Entropy of a five-state model with exclusions on the square lattice

Each site of the infinite square lattice is in one of the states a, b, c, d, e. Nearest neighbours may not form the pairs ae, bd, be, cc, cd or ce, in either order. All allowed configurations have weight 1. Bound κ = lim Z^(1/N), where Z sums these weights on a rectangle of N sites with free boundaries. The entropy per site is ln κ.

Bounds are rounded outwards (lower ones down, upper ones up). Gaps and percentages come from the printed numbers.

Let λₙ and μₙ be the growth factors of Z per row on an open strip and on a cylinder, with rows of n sites. Building Z column by column instead uses a matrix S that is symmetric, because the weights are mirror symmetric. Rayleigh's principle for S, with half of a strip as trial vector, gives κ^(n−m) ≥ λₙ/λₘ for odd m < n, and tr Sⁿ gives κⁿ ≤ μₙ for even n (Calkin–Wilf).

Each growth factor is the top eigenvalue of a transfer matrix T. Rows equivalent under spatial symmetry form one class. Entry (i, j) sums the weights of all rows of class j that can follow one of class i. Rows that are forbidden, or that nothing can follow, are left out.

Strip of 1, on a, b, c, d, e: T = [1 1 1 1 0; 1 1 1 0 0; 1 1 0 0 0; 1 0 0 1 1; 0 0 0 1 1] has the characteristic factor x⁵ − 4x⁴ + x³ + 6x² − 1, so λ₁ ≈ 3.0264.
Strip of 2, on aa, ab, ac, ad, bb, bc, dd, de, ee: T = [1 2 2 2 1 2 1 0 0; 1 2 2 1 1 2 0 0 0; 1 2 1 1 1 1 0 0 0; 1 1 1 2 0 0 1 1 0; 1 2 2 0 1 2 0 0 0; 1 2 1 0 1 1 0 0 0; 1 0 0 2 0 0 1 2 1; 0 0 0 1 0 0 1 2 1; 0 0 0 0 0 0 1 2 1] maps (44, 39, 31, 24, 36, 28, 17, 8, 5) to (341, 300, 241, 187, 276, 217, 130, 62, 38), so 38/5 ≤ λ₂ ≤ 187/24. Numerically, λ₂ ≈ 7.7307. Closing it changes nothing, so μ₂ = λ₂.
Cylinder of 3, on aaa, aab, aac, aad, abb, abc, add, bbb, bbc, ddd, dde, dee, eee: T = [1 3 3 3 3 6 3 1 3 1 0 0 0; 1 3 3 2 3 6 1 1 3 0 0 0 0; 1 3 2 2 3 4 1 1 2 0 0 0 0; 1 2 2 3 1 2 3 0 0 1 1 0 0; 1 3 3 1 3 6 0 1 3 0 0 0 0; 1 3 2 1 3 4 0 1 2 0 0 0 0; 1 1 1 3 0 0 3 0 0 1 2 1 0; 1 3 3 0 3 6 0 1 3 0 0 0 0; 1 3 2 0 3 4 0 1 2 0 0 0 0; 1 0 0 3 0 0 3 0 0 1 3 3 1; 0 0 0 1 0 0 2 0 0 1 3 3 1; 0 0 0 0 0 0 1 0 0 1 3 3 1; 0 0 0 0 0 0 0 0 0 1 3 3 1] maps (188, 175, 145, 95, 167, 137, 56, 162, 132, 41, 18, 10, 7) to (3523, 3275, 2724, 1781, 3124, 2573, 1048, 3029, 2478, 773, 339, 188, 132), so 3029/162 ≤ μ₃ ≤ 132/7. Numerically, μ₃ ≈ 18.746.

Each eigenvalue lies between a Rayleigh quotient and the largest ratio (Tv)ᵢ/vᵢ of a positive vector (Collatz–Wielandt), and what follows uses those enclosures unrounded, or the exact values. The table takes the best m, and gives the least gap so far in ln κ over the entropy, Δ ≈ 0.977 per site. The times at n = 3 and 5 include finding μₙ.
n | m | κ ≥ | κ ≤ | gap/Δ | time
2 | 1 | 2.5543 | 2.7805 | 8.7% | <0.01 s
3 | 1 | 2.5962 | – | 7.0% | 0.01 s
4 | 3 | 2.6515 | 2.6613 | 0.38% | 0.02 s
5 | 3 | 2.6536 | – | 0.30% | 0.08 s
6 | 5 | 2.65699 | 2.65773 | 0.029% | 0.5 s
7 | 5 | 2.65718 | – | 0.021% | 0.6 s
8 | 7 | 2.657476 | 2.657542 | 0.0025% | 18 s

Parity matters here: μ₃^(1/3) = 2.6565 is below κ. In ln κ, the row n = 4 lies 0.23% of Δ below the best lower bound and 0.14% above the best upper one, whereas the naive λ₄^(1/4) = 2.712 lies 2.1% above the upper. The trial vector may also weight the states a, b, c, d, e along each side of the strip: (4, 4, 3, 2, 1) lifts √(λ₃/λ₁) from 2.5962 to 2.6565, and (4, 4, 3, 2, 1) lifts √(λ₅/λ₃) from 2.653689 to 2.657518.

Altogether 2.657518 ≤ κ ≤ 2.657542, so 0.9773926 ≤ ln κ ≤ 0.9774017. Averaging each interaction independently, like Pauling, gives κ ≈ 5 × (14/25)² = 1.5680, whose logarithm lies 54% of Δ below the lower bound.